Temple and Schur bounds for Fe₂Mn as a triangle

Sites 1, 3 are Fe³⁺ (s = 5/2); site 2 is Mn³⁺ (s = 2). H = Σ J Sᵢ·Sⱼ over 3 bonds (model values, cm⁻¹):
J = 20 on 1–3
J = 11 on 1–2
J = 10 on 2–3
Bound E(S), the lowest energy of total spin S, and find the ground state's spin.

Bounds are rounded outwards (lower ones down, upper ones up), and the terms of Schur's sum are rounded up. Errors and differences come from the printed numbers.

With S(…) summing spins, H is H₀ = 20 S₁·S₃ + 10 S(1,3)·S₂ plus V = S₁·S₂. If S(1,3) has spin a, H₀ has Kambe's levels ε = 5 a(a+1) + 5 S(S+1) − 205. Also S₁·S₂ ≥ −2×(5/2 + 1) = −7.

By Weyl, a sector's nth level is at least its nth ε − 7; ρ is this bound for n = 2. Its first Kambe state has ⟨H⟩ = η ≥ E, where each bond of V adds J × projection factors × the dot product of the groups it joins. V's squared elements w to other states follow from 6j symbols, and only nonzero ones are listed. Temple gives E ≥ η − Σw/(ρ − η) if η < ρ. The Schur complement gives E ≥ L if L < ρ and Σ w/(ε − 7 − L) ≤ η − L.

S = 1, 3 multiplets: a = 1 at ε = −185, 2 at −165, 3 at −135.
  η = −185 + 1×(1/2)×(−3) = −186.5, and ρ = −172.
  To a = 2 at −165: w = 24/5 = 4.8
  Temple: E ≥ −186.5 − 4.8/14.5 ≥ −186.832.
  Schur: L = −186.824 works, as 4.8/14.824 ≤ 0.3238 ≤ 0.324.

S = 0, 1 multiplet: a = 2 at ε = −175.
  η = −175 + 1×(1/2)×(−6) = −178, which is E.

S = 2, 5 multiplets: a = 0 at ε = −175, 1 at −165, 2 at −145, 3 at −115, …
  η = −175 + 0 = −175, and ρ = −172.
  To a = 1 at −165: w = 35/2 = 17.5
  Temple: E ≥ −175 − 17.5/3 ≥ −180.834.
  Schur: L = −177.945 works, as 17.5/5.945 ≤ 2.9437 ≤ 2.945.

Diagonalization certifies −186.75009 ≤ E(1) ≤ −186.75008. Errors from that upper end, relative to η − E ≈ −186.5 + 186.75008 = 0.25008, with Schur and Ritz keeping the lowest Kambe states exactly:
  Weyl: ≥ −192 (2099%)
  Temple: ≥ −186.832 (33%)
  1 state: ≥ −186.824 (30%), ≤ −186.5 (100%)
  2 states: ≥ −186.75014 (0.024%), ≤ −186.74935 (0.29%)
With the true second level, about −167.3447, in place of ρ, Temple's formula would give −186.5 − 4.8/19.1553 ≈ −186.75058, an error of 0.20%.

For other spins Weyl gives E(3) ≥ −142 from a = 1, E(4) ≥ −82 from a = 2, E(5) ≥ −2 from a = 3, and no less for the rest. So S = 1 is lowest, by between −178 + 186.75008 = 8.75008 and −178 + 186.75009 = 8.75009 cm⁻¹.